Certified correlations of the spin-1 Heisenberg chain with three-site exchange

Each site n ∈ ℤ has a spin Sₙ of length 1 (ħ = 1), and

H = Σₙ [Sₙ·Sₙ₊₁ + 0.25 {Sₙ·Sₙ₊₁, Sₙ₊₁·Sₙ₊₂}],

where braces are an anticommutator. Bound the mean of O = Sₙ·Sₙ₊₂, averaged over n, in every ground state, and then other correlations.

Bounds are rounded outwards (lower ones down, upper ones up). Widths come from the printed bounds.

The spectrum of O runs from −2 to 1. A matrix-product state of bond dimension χ = 48 has energy at most U = −1.0796 per site. A ground state of H is a trial state for H + tΣₙO, so if that operator's energy is at least L(t), then t⟨O⟩ ≥ L(t) − U.

For t = 0.25, that operator is the sum of the translates of

K = 0.195 S₁·S₂ + 0.305 S₂·S₃ + 0.305 S₃·S₄ + 0.195 S₄·S₅ + 0.125 {S₁·S₂, S₂·S₃} + 0.125 {S₃·S₄, S₄·S₅} + 0.06 S₁·S₃ + 0.13 S₂·S₄ + 0.06 S₃·S₅.

The lowest sectors of K begin at −1.185 for total spin 0, −1.323 for 1, −1.078 for 2 and −1.088 for 3. So ⟨O⟩ ≥ (−1.323 + 1.0796)/0.25 ≥ −0.974.

For t = −0.25, take

K = 0.5 S₁·S₂ + 0.5 S₂·S₃ + 0.25 {S₁·S₂, S₂·S₃} − 0.25 S₁·S₃.

For total spin 2, with S₁ + S₂ of length 1 or 2, the matrix is [[−5/8, 3√3/8], [3√3/8, 1/8]]. The sectors of K begin at −0.25 for total spin 0, −1 for 1, −1 for 2 and 1.25 for 3. So ⟨O⟩ ≤ (−1 + 1.0796)/(−0.25) ≤ −0.318.

Averaged over translations, any state's density matrix on S₁…S₆ has equal marginals on its first and last five spins. Minimizing the energy over all such matrices, at round values of t picked with hindsight from the optimization below, gives:

t | L(t) | ⟨O⟩
−0.2 | −1.0129 | ≤ −0.333
−0.1 | −1.0454 | ≤ −0.342
−0.05 | −1.0683 | ≤ −0.226
0.1 | −1.1643 | ≥ −0.847
0.2 | −1.2438 | ≥ −0.821
0.5 | −1.535 | ≥ −0.911

With t optimized for each side, and shown rounded, the interval closes as follows. Each row rests on separate certificates, which are not printed. Widths are fractions of the operator's spectral range.

cluster | L(0) | best t (lower, upper) | ⟨O⟩ | width | time
S₁S₂S₃ | −1.25001 | 0.50, −0.25 | −1.341 to −0.318 | 34% | 0.04 s
S₁…S₄ | −1.25001 | 0.50, −0.25 | −1.341 to −0.318 | 34% | 0.05 s
S₁…S₅ | −1.104 | 0.204, −0.1659 | −0.900 to −0.338 | 19% | 0.08 s
S₁…S₆ | −1.097 | 0.173, −0.138 | −0.820 to −0.354 | 16% | 0.2 s

Without any U, S₁…S₆ allows −1.501 to 1; with U = −0.577 (χ = 1), −1.490 to 1; with U = −0.972 (χ = 2), −1.124 to 0.113; with U = −1.071 (χ = 4), −0.863 to −0.296; with U = −1.0763 (χ = 8), −0.838 to −0.331.

The same method bounds other means. The last two columns, from the density matrix that gives L(0) and from the trial state, are uncertified.

operator | spectral range | proved on S₁…S₆ | width | at L(0) | trial state
Sₙ·Sₙ₊₁ | 3 | −0.812 to −0.516 | 9.9% | −0.654 | −0.682
{Sₙ·Sₙ₊₁, Sₙ₊₁·Sₙ₊₂} | 7 | −2.253 to −1.074 | 17% | −1.767 | −1.589
(Sₙ·Sₙ₊₁)² | 3 | 2.037 to 2.469 | 14% | 2.266 | 2.329
Sₙ·Sₙ₊₂ | 3 | −0.820 to −0.354 | 16% | −0.607 | −0.551
Sₙ·Sₙ₊₃ | 3 | −0.072 to 0.258 | 11% | 0.068 | 0.122
Sₙ·Sₙ₊₄ | 3 | −0.149 to 0.693 | 28% | 0.431 | 0.221

The signs of ⟨Sₙ·Sₙ₊₃⟩ and ⟨Sₙ·Sₙ₊₄⟩ stay open.